Is there a gap in a qutrit chain with the move 11 ↔ 20?

Each site of an infinite chain has the states |0⟩, |1⟩, |2⟩, and H = Σhᵢ, where hᵢ acts on 2 consecutive sites as P₁ + (1/2)P₂, with orthogonal projectors on
P₁: |11⟩ + 3|20⟩
P₂: the span of |01⟩, |10⟩, |22⟩
Bound Δ, the infimum of the positive spectrum over all finite defects and domain walls between zero-energy states.

All bounds are rounded outwards (lower ones down, upper ones up). The percentage width comes from the printed bounds, as does the percentage after “at least”, which is rounded down.

The moves conserve the count N(1) + 2N(2). Up to period 3, the repeating patterns on which no term acts are 0 and 12.

Upper bounds. H maps a finite defect in such patterns only to other shapes and positions of it, and any positive level among these is at least Δ. A search of thousands of defects for low levels gave these examples:
- …000 2 000… and …000 11 000… form a closed class, which stays in place. On it 10H = [[9,3], [3,11]]. Here the lowest level is (10 − √10)/10 ≤ 0.6838.
- …000 1 1212… and …000 20 2121… form a closed class, which stays in place. On it 10H = [[6,3], [3,9]]. Here the lowest level is (15 − 3√5)/20 ≤ 0.4146.
- …000 21 1212… and …000 220 2121… form a closed class, which stays in place. On it 10H = [[1,3], [3,14]]. Here the lowest level is (15 − √205)/20 ≤ 0.0341090.

On 3 sites, h₁+h₂ splits the strings on which it acts into connected classes:
001 (and 7 more with this spectrum): 1/2
010 (and 2 more with this spectrum): 1
011 020 (and 1 more with this spectrum): [[6,3], [3,9]]/10, characteristic polynomial 20x² − 30x + 9, eigenvalues (15 − 3√5)/20, (15 + 3√5)/20
111 120 201: [[2,3,3], [3,9,0], [3,0,14]]/10, characteristic polynomial 200x³ − 500x² + 308x − 9, eigenvalues 0.0307, 0.989, 1.48
112 202: [[1,3], [3,9]]/10, eigenvalues 0, 1
211 220: [[1,3], [3,14]]/10, characteristic polynomial 20x² − 30x + 1, eigenvalues (15 − √205)/20, (15 + √205)/20

Lower bounds. Let εₘ be the least nonzero level of m consecutive terms with open ends. Terms more than 1 apart commute, so their products are ≥ 0, and ‖h‖ ≤ 1. Squaring the block and adding its translates, as Knabe did, then gives Δ ≥ (mεₘ − 1)/(m − 1), which no length below makes positive. More flexibly, a semidefinite program makes Σᵢⱼhᵢhⱼ/(m − |i − j|) − γΣhᵢ/m + Y⊗1 − 1⊗Y ≥ 0 on the block, where Y acts on the excited states of m − 1 terms, within each class of strings that they connect. Over all translates Y cancels and only distant products are missing, so H² ≥ γH and Δ ≥ γ.
m | largest matrix | εₘ ≥ | in the class of | unknowns in Y | γ | seconds
2 | 3 | 0.0307 | 111 | 4 | fails (≈ −0.27) | 0.01
3 | 5 | 0.0307 | 1112 | 27 | 0.0341089 | 0.1
4 | 8 | 0.0307 | 11121 | – | not run | 0.04
5 | 13 | 0.0307 | 111212 | – | not run | 0.1
6 | 21 | 0.0307 | 1112121 | – | not run | 0.3

What mattered at m = 3. Each version of that inequality is limited by a worst block state (uncertified), whose products at distance 0, 1, … add up to about the best γ, in units of its energy. With Y = 0 it has 38, 62, ≈0% of its energy on successive terms, whereas Y forces equal shares.
version | % of its energy in the leading parts of h | products by distance | γ
Y = 0 | P₂: 61, P₁: 39 | 0.693, −0.987, ≈0 | none
no products beyond distance 1 | P₂: 62, P₁: 38 | 0.688, −0.922 | none
full | P₂: 67, P₁: 33 | 0.6627, −0.6286, ≈0 | 0.0341089

So 0.0341089 ≤ Δ ≤ 0.0341090, a width of under 0.001% of the upper bound. The level ε₆ ≤ 0.0308, with 33, 67, ≈0, ≈0, ≈0, ≈0% of its energy on successive terms, lies at least 9.7% below Δ: the ends put it inside the bulk gap.